A sum of squares for a cluster–Ising model on a triangle with a tail

Each site has a spin ½ with Pauli matrices X, Y, Z, and a string is a product of these. Enclose the lowest eigenvalue E₀ of
  (a) H = −X₁Z₂Z₃ − Z₁X₂Z₃ − 3Z₁Z₂X₃Z₄ − Z₃X₄ + 3X₁X₂ + 3X₁X₃ + 3X₂X₃ + 3X₃X₄
  (b) H = −X₁Z₂Z₃ − Z₁X₂Z₃ − Z₁Z₂X₃Z₄ − Z₃X₄ + 3X₁X₂ + 3X₁X₃ + 3X₂X₃ + 3X₃X₄

Bounds are rounded outwards (lower ones down, upper ones up). Unless stated otherwise, percentages come from the rounded numbers as printed.

(a) Giving each term its own lowest eigenvalue, E₀ ≥ −18. The aim is to write the energy as a constant plus squares A†A, whose means cannot be negative. H is unchanged by the site permutation (1 2). Average the ground state over the group that this generates, and write ≃ between operators that then have equal means. Then H ≃ −2Z₁X₂Z₃ − 3Z₁Z₂X₃Z₄ − Z₃X₄ + 3X₁X₂ + 6X₁X₃ + 3X₃X₄. In A†A, two strings with real coefficients leave a cross term only if they commute, and a relative factor i reverses that. Take
  A₁ = 5 − X₁Z₂Z₃ − Z₁X₂Z₃ + 4X₁X₂ + 4X₁X₃ + 4X₂X₃ + 2Y₁X₂Y₃
    A₁² = 79 − 10X₁Z₂Z₃ − 26Z₁X₂Z₃ + 72X₁X₂ + 76X₁X₃ + 72X₂X₃ + 28Y₁X₂Y₃ + 2Y₁Y₂ + 8X₁Y₂Y₃ ≃ 79 − 36Z₁X₂Z₃ + 72X₁X₂ + 148X₁X₃ + 36Y₁X₂Y₃ + 2Y₁Y₂
  A₂ = 12X₃ + 6X₄ + 2iY₃X₄ − 3iY₁X₂Z₃ + iZ₁X₂Y₃ − 6Z₁Z₂Z₄
    A₂†A₂ = 230 + 144X₃X₄ − 48Z₃X₄ − 72Y₁X₂Y₃ − 24Z₁X₂Z₃ − 144Z₁Z₂X₃Z₄ + 4Z₁X₂X₄ + 24Z₁Z₂Y₃Y₄ − 6X₁X₃ + 12Y₂Y₃Z₄ ≃ 230 + 144X₃X₄ − 48Z₃X₄ − 72Y₁X₂Y₃ − 24Z₁X₂Z₃ − 144Z₁Z₂X₃Z₄ + 4Z₁X₂X₄ + 24Z₁Z₂Y₃Y₄ − 6X₁X₃ + 12Y₁Y₃Z₄
Let W = 2A₁² + A₂†A₂, and compare it with the energy term by term:
operator | coefficient in W | in 48H
Z₁X₂Z₃ | 2·(−36) − 24 = −96 | −96
Z₁Z₂X₃Z₄ | −144 | −144
Z₃X₄ | −48 | −48
X₁X₂ | 2·72 = 144 | 144
X₁X₃ | 2·148 − 6 = 290 | 288
X₃X₄ | 144 | 144
Y₁X₂Y₃ | 2·36 − 72 = 0 | 0
Y₁Y₂ | 2·2 = 4 | 0
Z₁X₂X₄ | 4 | 0
Z₁Z₂Y₃Y₄ | 24 | 0
Y₁Y₃Z₄ | 12 | 0
1 | 2·79 + 230 = 388 | 0
So 48H ≃ W − 388 − 2X₁X₃ − 4Y₁Y₂ − 4Z₁X₂X₄ − 24Z₁Z₂Y₃Y₄ − 12Y₁Y₃Z₄. As ⟨W⟩ ≥ 0 and no string's mean exceeds 1 in size, E₀ ≥ (−388 − 2 − 4 − 4 − 24 − 12)/48 = −217/24 ≥ −9.0417.

For an upper bound, take these blocks side by side (unnormalized, with Z = 1 on ↑):
  |↑↑⟩ − |↓↓⟩ on sites 1 and 2, with ⟨X₁⟩ = ⟨X₂⟩ = ⟨X₁Z₂⟩ = ⟨Z₁X₂⟩ = 0, ⟨X₁X₂⟩ = −1, ⟨Z₁Z₂⟩ = 1
  2|↑↑⟩ + |↑↓⟩ + |↓↑⟩ − 2|↓↓⟩ on sites 3 and 4, with ⟨X₃⟩ = ⟨Z₃⟩ = 0, ⟨X₃X₄⟩ = −3/5, ⟨X₃Z₄⟩ = ⟨Z₃X₄⟩ = 4/5
A term's mean is the product of its parts' means in the blocks. This gives ⟨H⟩ = −3·(4/5) − 4/5 + 3·(−1) + 3·(−3/5) = −8.

Hence −9.0417 ≤ E₀ ≤ −8, a gap of 13% of the trial energy's depth below the spectrum's mean (at 0). Numerically (uncertified) E₀ ≈ −8.7760, so the upper bound has 74% of the slack. Of the unrounded lower bound's slack in the ground state, in shares rounded to add up, the squares in turn hold 17%, 26%, and the leftover terms 57%.

(b) Term by term, E₀ ≥ −16. Average as before. Then H ≃ −2Z₁X₂Z₃ − Z₁Z₂X₃Z₄ − Z₃X₄ + 3X₁X₂ + 6X₁X₃ + 3X₃X₄. Take
  A₁ = 3Z₁X₂Z₃ − X₁X₃ + 3iY₁Z₃ + 3iZ₁Y₃ − Y₁Y₂ − 3Y₁X₂Y₃
    A₁†A₁ = 38 + 6Y₁X₂Y₃ + 36X₁X₂ + 36X₂X₃ − 6X₁Z₂Z₃ + 36X₁X₃ − 6Z₁X₂Z₃ + 6X₁Y₂Y₃ ≃ 38 + 12Y₁X₂Y₃ + 36X₁X₂ + 72X₁X₃ − 12Z₁X₂Z₃
  A₂ = 9X₃ + 6X₄ + 2iY₃X₄ − 2iX₁Y₂Z₃ + 2iZ₁X₂Y₃ − 2Z₁Z₂Z₄
    A₂†A₂ = 133 + 108X₃X₄ − 36Z₃X₄ − 36X₁Y₂Y₃ − 36Z₁X₂Z₃ − 36Z₁Z₂X₃Z₄ + 8Z₁X₂X₄ + 8Z₁Z₂Y₃Y₄ + 8Y₂Y₃Z₄ ≃ 133 + 108X₃X₄ − 36Z₃X₄ − 36Y₁X₂Y₃ − 36Z₁X₂Z₃ − 36Z₁Z₂X₃Z₄ + 8Z₁X₂X₄ + 8Z₁Z₂Y₃Y₄ + 8Y₁Y₃Z₄
Let W = 3A₁†A₁ + A₂†A₂:
operator | in W | in 36H
Z₁X₂Z₃ | 3·(−12) − 36 = −72 | −72
Z₁Z₂X₃Z₄ | −36 | −36
Z₃X₄ | −36 | −36
X₁X₂ | 3·36 = 108 | 108
X₁X₃ | 3·72 = 216 | 216
X₃X₄ | 108 | 108
Y₁X₂Y₃ | 3·12 − 36 = 0 | 0
Z₁X₂X₄ | 8 | 0
Z₁Z₂Y₃Y₄ | 8 | 0
Y₁Y₃Z₄ | 8 | 0
1 | 3·38 + 133 = 247 | 0
So 36H ≃ W − 247 − 8Z₁X₂X₄ − 8Z₁Z₂Y₃Y₄ − 8Y₁Y₃Z₄. Thus E₀ ≥ (−247 − 8 − 8 − 8)/36 = −271/36 ≥ −7.5278.

For an upper bound, take these blocks side by side:
  6|↑↑↑⟩ + 7|↑↑↓⟩ − |↑↓↑⟩ − 3|↑↓↓⟩ − |↓↑↑⟩ − 3|↓↑↓⟩ − 2|↓↓↑⟩ − 5|↓↓↓⟩ on sites 1, 2 and 3, with ⟨X₃⟩ = 58/67, ⟨Z₃⟩ = −25/67, ⟨X₁X₂⟩ = −37/67, ⟨X₁X₃⟩ = ⟨X₂X₃⟩ = −14/67, ⟨X₁Z₂Z₃⟩ = ⟨Z₁X₂Z₃⟩ = 28/67, ⟨Z₁Z₂X₃⟩ = 46/67
  4|↑⟩ − 3|↓⟩ on site 4, with ⟨X₄⟩ = −24/25, ⟨Z₄⟩ = 7/25
This gives ⟨H⟩ = −28/67 − 28/67 − (46/67)·(7/25) − (−25/67)·(−24/25) + 3·(−37/67) + 3·(−14/67) + 3·(−14/67) + 3·(58/67)·(−24/25) ≤ −6.7898.

Hence −7.5278 ≤ E₀ ≤ −6.7898, a gap of 11% of the trial energy's depth below the spectrum's mean (at 0). Numerically E₀ ≈ −7.3280, so the upper bound has 73% of the slack. The squares hold 29%, 13%, and the leftover terms 58%.